Anticommuting sets for eight Pauli strings on three qubits

Each site has a spin ½ with Pauli matrices X, Y, Z, and a string is a product of these. Enclose the lowest eigenvalue E₀ of
  (a) H = −2X₁ − Y₁ − 2X₃ + 4Z₁Y₂ − Y₁X₃ − 4Y₂X₃ + 4X₂Z₃ − Z₁Z₂Y₃
  (b) H = −X₁ − Y₁ − 2X₃ + 2Z₁Y₂ − Y₁X₃ − Y₂X₃ + 2X₂Z₃ − Z₁Z₂Y₃
  (c) H = X₁ − Y₁ − 2X₃ + 2Z₁Y₂ − 3Y₁X₃ + 3Y₂X₃ + 3X₂Z₃ + Z₁Z₂Y₃

Bounds are rounded outwards (lower ones down, upper ones up). Percentages come from the rounded numbers as printed.

(a) Giving each term its own lowest eigenvalue, E₀ ≥ −19. These terms anticommute:
  X₁ with Y₁, Z₁Y₂, Y₁X₃, Z₁Z₂Y₃
  Y₁ with Z₁Y₂, Z₁Z₂Y₃
  X₃ with X₂Z₃, Z₁Z₂Y₃
  Z₁Y₂ with Y₁X₃, X₂Z₃, Z₁Z₂Y₃
  Y₁X₃ with X₂Z₃
A sum Σ aP of mutually anticommuting strings squares to Σ a², so it is at least −√(Σ a²). Splitting the terms into such groups,
  −2X₁ − Y₁ + 4Z₁Y₂ − Z₁Z₂Y₃ ≥ −√(4 + 1 + 16 + 1) = −√22
  −2X₃ + 4X₂Z₃ ≥ −√(4 + 16) = −2√5
  −Y₁X₃ − 4Y₂X₃ ≥ −5 (term by term)
and E₀ ≥ −5 − 2√5 − √22 ≥ −14.1626.

Putting a = ⟨P⟩ gives Σ⟨P⟩² ≤ 1 on any such set. These inequalities can be added with weights, even where the sets overlap. The weighted sets
  4 × {Y₂X₃}
  3 × {Z₁Y₂, Y₁X₃, X₂Z₃}
  3 × {X₃, X₂Z₃}
  3 × {X₁, Y₁, Z₁Y₂, Z₁Z₂Y₃}
add up to 3⟨X₁⟩² + 3⟨Y₁⟩² + 3⟨X₃⟩² + 6⟨Z₁Y₂⟩² + 3⟨Y₁X₃⟩² + 4⟨Y₂X₃⟩² + 6⟨X₂Z₃⟩² + 3⟨Z₁Z₂Y₃⟩² ≤ 13. By Cauchy–Schwarz, with each squared coupling divided by its coefficient in that sum,
  ⟨H⟩² ≤ 13·(4/3 + 1/3 + 4/3 + 16/6 + 1/3 + 16/4 + 16/6 + 1/3) = 169,
so E₀ ≥ −13.

For an upper bound, take the state (unnormalized, with Z = 1 on ↑):
  −3i|↑↑↑⟩ + 3|↑↑↓⟩ + 3i|↑↓↑⟩ + 3|↑↓↓⟩ + (4 − 2i)|↓↑↑⟩ + 5|↓↑↓⟩ + 5i|↓↓↑⟩ + (2 + 4i)|↓↓↓⟩ on sites 1, 2 and 3, with ⟨X₁⟩ = 2/3, ⟨Y₁⟩ = 8/21, ⟨X₃⟩ = 40/63, ⟨Y₁X₃⟩ = 2/7, ⟨Z₁Y₂⟩ = −40/63, ⟨X₂Z₃⟩ = −38/63, ⟨Y₂X₃⟩ = 1, ⟨Z₁Z₂Y₃⟩ = −2/63
This gives ⟨H⟩ = −2·(2/3) − 8/21 − 2·(40/63) + 4·(−40/63) − 2/7 − 4 + 4·(−38/63) + 2/63 = −256/21 ≤ −12.1904.

Hence −13 ≤ E₀ ≤ −12.1904, a gap of 6.6% of the trial energy's depth below the spectrum's mean (at 0). Numerically (uncertified) E₀ ≈ −12.2399, so the lower bound has 94% of the slack. In the numerical ground state the sets have Σ⟨P⟩² ≈ 1.00, 0.88, 0.80, 0.99. Equality in the bound would need, among other things, ⟨Z₁Y₂⟩ ≈ −0.67, ⟨Z₁Z₂Y₃⟩ ≈ 0.33 and ⟨X₃⟩ ≈ 0.67, where that state has −0.57, −0.03 and 0.61.

(b) Term by term, E₀ ≥ −11. Grouping the terms,
  −X₁ − Y₁ + 2Z₁Y₂ − Z₁Z₂Y₃ ≥ −√(1 + 1 + 4 + 1) = −√7
  −2X₃ + 2X₂Z₃ ≥ −√(4 + 4) = −2√2
  −Y₁X₃ − Y₂X₃ ≥ −2 (term by term)
and E₀ ≥ −2 − 2√2 − √7 ≥ −7.4742.

The weighted sets
  2 × {Y₂X₃}
  3 × {Z₁Y₂, Y₁X₃, X₂Z₃}
  5 × {X₃, X₂Z₃}
  4 × {X₁, Y₁, Z₁Y₂, Z₁Z₂Y₃}
add up to 4⟨X₁⟩² + 4⟨Y₁⟩² + 5⟨X₃⟩² + 7⟨Z₁Y₂⟩² + 3⟨Y₁X₃⟩² + 2⟨Y₂X₃⟩² + 8⟨X₂Z₃⟩² + 4⟨Z₁Z₂Y₃⟩² ≤ 14. By Cauchy–Schwarz,
  ⟨H⟩² ≤ 14·(1/4 + 1/4 + 4/5 + 4/7 + 1/3 + 1/2 + 4/8 + 1/4) = 1451/30,
so E₀ ≥ −6.9547.

For an upper bound, take the state:
  (1 + 5i)|↑↑↑⟩ + (−4 + 3i)|↑↑↓⟩ + (−3 − 4i)|↑↓↑⟩ + (−5 + i)|↑↓↓⟩ + (−6 + 2i)|↓↑↑⟩ − 7|↓↑↓⟩ − 7i|↓↓↑⟩ + (−2 − 6i)|↓↓↓⟩ on sites 1, 2 and 3, with ⟨X₁⟩ = 16/35, ⟨Y₁⟩ = ⟨X₃⟩ = 53/70, ⟨Y₁X₃⟩ = 9/14, ⟨Z₁Y₂⟩ = −31/70, ⟨X₂Z₃⟩ = −37/70, ⟨Y₂X₃⟩ = 1, ⟨Z₁Z₂Y₃⟩ = 9/70
This gives ⟨H⟩ = −16/35 − 53/70 − 2·(53/70) + 2·(−31/70) − 9/14 − 1 + 2·(−37/70) − 9/70 = −451/70 ≤ −6.4428.

Hence −6.9547 ≤ E₀ ≤ −6.4428, a gap of 7.9% of the trial energy's depth below the spectrum's mean (at 0). Numerically E₀ ≈ −6.4621, so the lower bound has 96% of the slack. In the ground state the sets have Σ⟨P⟩² ≈ 1.00, 0.89, 0.87, 1.00. Equality in the bound would need, among other things, ⟨Z₁Z₂Y₃⟩ ≈ 0.50, ⟨Z₁Y₂⟩ ≈ −0.58 and ⟨X₂Z₃⟩ ≈ −0.50, where that state has 0.11, −0.50 and −0.44.

(c) Term by term, E₀ ≥ −16. Grouping the terms,
  X₁ − Y₁ ≥ −√(1 + 1) = −√2
  2Z₁Y₂ − 3Y₁X₃ + 3X₂Z₃ ≥ −√(4 + 9 + 9) = −√22
  −2X₃ + Z₁Z₂Y₃ ≥ −√(4 + 1) = −√5
  3Y₂X₃ ≥ −3
and E₀ ≥ −3 − √2 − √5 − √22 ≥ −11.3407.

The weighted sets
  5 × {Y₂X₃}
  6 × {Z₁Y₂, Y₁X₃, X₂Z₃}
  4 × {X₃, X₂Z₃}
  3 × {X₁, Y₁, Z₁Y₂, Z₁Z₂Y₃}
add up to 3⟨X₁⟩² + 3⟨Y₁⟩² + 4⟨X₃⟩² + 9⟨Z₁Y₂⟩² + 6⟨Y₁X₃⟩² + 5⟨Y₂X₃⟩² + 10⟨X₂Z₃⟩² + 3⟨Z₁Z₂Y₃⟩² ≤ 18. By Cauchy–Schwarz,
  ⟨H⟩² ≤ 18·(1/3 + 1/3 + 4/4 + 4/9 + 9/6 + 9/5 + 9/10 + 1/3) = 598/5,
so E₀ ≥ −10.9362.

For an upper bound, take the state:
  7|↑↑↑⟩ + (5 − 4i)|↑↑↓⟩ + (−4 − 5i)|↑↓↑⟩ − 7i|↑↓↓⟩ + 3i|↓↑↑⟩ + (1 + 4i)|↓↑↓⟩ + (4 − i)|↓↓↑⟩ + 3|↓↓↓⟩ on sites 1, 2 and 3, with ⟨X₁⟩ = −11/58, ⟨Y₁⟩ = 45/58, ⟨X₃⟩ = 47/58, ⟨Y₁X₃⟩ = 43/58, ⟨Z₁Y₂⟩ = −23/58, ⟨X₂Z₃⟩ = −31/58, ⟨Y₂X₃⟩ = −1, ⟨Z₁Z₂Y₃⟩ = −25/58
This gives ⟨H⟩ = −11/58 − 45/58 − 2·(47/58) + 2·(−23/58) − 3·(43/58) + 3·(−1) + 3·(−31/58) − 25/58 = −617/58 ≤ −10.6379.

Hence −10.9362 ≤ E₀ ≤ −10.6379, a gap of 2.8% of the trial energy's depth below the spectrum's mean (at 0). Numerically E₀ ≈ −10.6635, so the lower bound has 91% of the slack. In the ground state the sets have Σ⟨P⟩² ≈ 1.00, 0.97, 0.96, 0.99. Equality in the bound would need, among other things, ⟨Y₁X₃⟩ ≈ 0.82, ⟨X₁⟩ ≈ −0.55 and ⟨Z₁Z₂Y₃⟩ ≈ −0.55, where that state has 0.72, −0.26 and −0.42.